Do the charges −1, −1 and 1 bind at masses 1, 2/3 and 0.1?

In the 3D continuum (ħ = 1), three particles with masses 1, 2/3 and 0.1 and charges −1, −1 and 1 have
H = p₁²/2 + 3p₂²/4 + 5p₃² + 1/r₁₂ − 1/r₁₃ − 1/r₂₃.
E is the bottom of the spectrum at zero total momentum.

Final and intermediate bounds are rounded outwards (lower ones down, upper ones up), with their coefficients rounded in the safe direction. Percentages come from the printed numbers.

1. The threshold. The atom 13 has reduced mass 1/11 and energy −1/22 and the atom 23 has reduced mass 2/23 and energy −1/23, so binding means E < −1/22 ≈ −0.045455.

2. One exponential. Any state's mean energy bounds E from above. Put r₁₂ = x + y, r₁₃ = x + z, r₂₃ = y + z, with volume r₁₂r₁₃r₂₃ dx dy dz. For the weight exp(−αx − βy − γz), let Π = αβγ. In units of 1/Π³, the overlap (the integral of 1) is 2(α + β + γ)(αβ + αγ + βγ) − 4Π, and the integral of 1/r₁₂ is 2α²β² + (α + β + γ)Π. By parts, ψ = e^(−F) has ⟨p²⟩ = ⟨∇²F⟩/2. Between two exponentials with exponents a, b and a′, b′ at a particle, its p² gives (a + b)(a′ + b′) − (ab′ + a′b)(1 − cos θ), with θ the angle there, and the integral of 1 − cos θ₁ is 4α²(β + γ). Take ψ = exp(−r₁₂/2 − 13r₁₃/2).
ψ² has (α, β, γ) = (14, 1, 13), Π = 182 and overlap 2·28·209 − 4·182 = 10976. 1/r₁₂ gives 2·14² + 5096 = 5488, 1/r₁₃ gives 2·182² + 5096 = 71344 and 1/r₂₃ gives 2·13² + 5096 = 5434.
Then p₁² gives (1/2)·5488 + (13/2)·71344 = 466480, p₂² gives (1/2)·5488 = 2744 and p₃² gives (13/2)·71344 = 463736. The kinetic energy is (1/2)·466480 + (3/4)·2744 + 5·463736 = 2553978 and the net attraction is −5488 + 71344 + 5434 = 71290.
Multiplying the exponents by λ gives ⟨H⟩ ≤ 232.688λ² − 6.49508λ. At λ ≈ 0.01396, E ≤ −6.49508²/(4·232.688) ≤ −0.045324. That is 0.29% above −1/22.

3. Two exponentials. Take ψ = φ + 0.9χ, with φ = exp(−3r₁₃ − 8r₂₃) and χ = exp(−r₁₂ − 8r₁₃ − r₂₃).
φ² has (α, β, γ) = (6, 16, 22), Π = 2112 and overlap 2·44·580 − 4·2112 = 42592. 1/r₁₂ gives 2·96² + 92928 = 111360, 1/r₁₃ gives 2·132² + 92928 = 127776 and 1/r₂₃ gives 2·352² + 92928 = 340736.
Then p₁² gives 3·127776 = 383328, p₂² gives 8·340736 = 2725888 and p₃² gives 3·127776 + 8·340736 = 3109216. The kinetic energy is (1/2)·383328 + (3/4)·2725888 + 5·3109216 = 17782160 and the net attraction is −111360 + 127776 + 340736 = 357152.
φχ has (α, β, γ) = (12, 10, 20), Π = 2400 and overlap 2·42·560 − 4·2400 = 37440. 1/r₁₂ gives 2·120² + 100800 = 129600, 1/r₁₃ gives 2·240² + 100800 = 216000 and 1/r₂₃ gives 2·200² + 100800 = 180800. The three 1 − cos θ give 17280, 12800 and 35200.
Then p₁² gives 27·37440 − 3·17280 = 959040, p₂² gives 16·37440 − 8·12800 = 496640 and p₃² gives 99·37440 − 67·35200 = 1348160. The kinetic energy is (1/2)·959040 + (3/4)·496640 + 5·1348160 = 7592800 and the net attraction is −129600 + 216000 + 180800 = 267200.
χ² has (α, β, γ) = (18, 4, 18), Π = 1296 and overlap 2·40·468 − 4·1296 = 32256. 1/r₁₂ gives 2·72² + 51840 = 62208, 1/r₁₃ gives 2·324² + 51840 = 261792 and 1/r₂₃ gives 2·72² + 51840 = 62208.
Then p₁² gives 62208 + 8·261792 = 2156544, p₂² gives 62208 + 62208 = 124416 and p₃² gives 8·261792 + 62208 = 2156544. The kinetic energy is (1/2)·2156544 + (3/4)·124416 + 5·2156544 = 11954304 and the net attraction is −62208 + 261792 + 62208 = 261792.
Relative to φ², the other two have the weights 1.8·(22/25)³ ≈ 1.226650 and 0.81·(44/27)³ ≈ 3.505514. The sums are about 201591.6 for the norm, 69001850 for the kinetic energy and 1602628 for the attraction.
Multiplying the exponents by λ gives ⟨H⟩ ≤ 342.286λ² − 7.94987λ. At λ ≈ 0.01161, E ≤ −7.94987²/(4·342.286) ≤ −0.046160.

Result: E ≤ −0.046160. The system is bound by at least 0.046160 − 1/22 ≥ 0.000705, or about 1.6% of the atom's binding energy, which step 2's state missed. A large basis gives −0.048828 (uncertified), so the proof finds about 21% of the binding.
Step 3's state has ⟨1/r₁₂⟩ ≤ 0.0282, ⟨1/r₁₃⟩ ≈ 0.0755 and ⟨1/r₂₃⟩ ≈ 0.0450. So it stays below −1/22 while the coefficient of 1/r₁₂ is under 1 + 0.000705/0.0282 = 1.025.